A one-dimensional mixture of three Bose gases with contact repulsion

Spinless particles fill an infinite line, with ħ = 1, total density 1 and pair potentials λc δ(x − x′). We bound the ground-state energy per particle, E, at λ = 0.05, 0.1, 1 and 10.

Species | Density | Mass | c with A | c with B | c with C
A (boson) | 0.7 | 1 | 2 | 2 | 2
B (boson) | 0.2 | 4 | 2 | 8 | 2
C (boson) | 0.1 | 4 | 2 | 2 | 2

Bounds on E and e(γ) are rounded outwards (lower ones down, upper ones up). Gaps come from the printed numbers.

A Lieb–Liniger gas of density n, inverse mass μ and coupling g has the energy density μn³e(γ)/2, with γ = g/(μn). Here e rises from γ at weak coupling to π²/3, and is enclosed from its integral equation, at the unrounded γ. The lowest state of any symmetry is bosonic, so this is a lower bound for any set of species that share μ and g. Split H into such pieces, where the μ's of those that hold a species add to at most its 1/mass, and the g's of those that hold a pair to at most its λc. The pieces' energies add to a lower bound.

λ | Piece | n | μ | g | γ | e(γ) ≥ | Energy
0.05 | ABC | 1 | 0.25 | 0.1 | 0.400 | 0.3029 | 0.03786
So E ≥ 0.0378. Unused coupling: BB 0.3.
0.1 | ABC | 1 | 0.25 | 0.2 | 0.800 | 0.5371 | 0.06714
So E ≥ 0.0671. Unused coupling: BB 0.6.
1 | ABC | 1 | 0.25 | 1.1 | 4.40 | 1.663 | 0.2079
1 | A | 0.7 | 0.75 | 0.9 | 1.71 | 0.9465 | 0.1217
So E ≥ 0.329. Unused coupling: AB 0.9, AC 0.9, BB 6.9, BC 0.9, CC 0.9.
10 | ABC | 1 | 0.25 | 8.3 | 33.2 | 2.928 | 0.3660
10 | A | 0.7 | 0.75 | 11.7 | 22.3 | 2.774 | 0.3568
So E ≥ 0.722. Unused coupling: AB 11.7, AC 11.7, BB 71.7, BC 11.7, CC 11.7.

From above, a group of species shares one Lieb–Liniger wavefunction, with μ averaged over its particles and g over its pairs. Groups that overlap are independent, and add the mean field λc n n′ for each two of their species. Separate domains divide the line; n is then the density inside one, and its energy is weighted by its share.

λ | Group | Domain (share) | n | μ | g | γ | e(γ) ≤ | Energy
0.05 | A | 1 (0.91) | 10/13 | 1 | 0.1 | 0.130 | 0.1113 | 0.02305
0.05 | B | 1 (0.91) | 20/91 | 0.25 | 0.4 | 7.28 | 2.074 | 0.00250
0.05 | C | 2 (0.09) | 10/9 | 0.25 | 0.1 | 0.360 | 0.2767 | 0.00427
Mean field adds 0.01538, so E ≤ 0.0452.
0.1 | A | 1 (0.91) | 10/13 | 1 | 0.2 | 0.260 | 0.2081 | 0.04310
0.1 | B | 1 (0.91) | 20/91 | 0.25 | 0.8 | 14.6 | 2.555 | 0.00309
0.1 | C | 2 (0.09) | 10/9 | 0.25 | 0.2 | 0.720 | 0.4939 | 0.00762
Mean field adds 0.03077, so E ≤ 0.0846.
1 | A | 1 (0.72) | 35/36 | 1 | 2 | 2.06 | 1.071 | 0.3543
1 | B | 2 (0.2) | 1 | 0.25 | 8 | 32.0 | 2.916 | 0.0729
1 | C | 3 (0.08) | 1.25 | 0.25 | 2 | 6.40 | 1.972 | 0.0385
So E ≤ 0.466.
10 | A | 1 (0.78) | 35/39 | 1 | 20 | 22.3 | 2.775 | 0.7822
10 | B | 2 (0.15) | 4/3 | 0.25 | 80 | 240 | 3.236 | 0.1438
10 | C | 3 (0.07) | 10/7 | 0.25 | 20 | 56.0 | 3.068 | 0.0783
So E ≤ 1.005.

Method | λ = 0.05 | λ = 0.1 | λ = 1 | λ = 10
E ≥, pieces of one species (0.02 s per λ) | 0.0231 | 0.0416 | 0.228 | 0.496
E ≥, pieces of up to two species (0.05 s) | 0.0309 | 0.0551 | 0.303 | 0.684
E ≥, pieces of up to three species (0.07 s) | 0.0378 | 0.0671 | 0.329 | 0.722
E ≤, all independent | 0.0462 | 0.0877 | 0.689 | 5.097
E ≤, one group | 0.0475 | 0.0886 | 0.513 | 1.116
E ≤, all apart | 0.0528 | 0.0938 | 0.466 | 1.005
E ≤, best grouping | 0.0452 | 0.0846 | 0.466 | 1.005
best gap/upper bound | 16% | 21% | 29% | 28%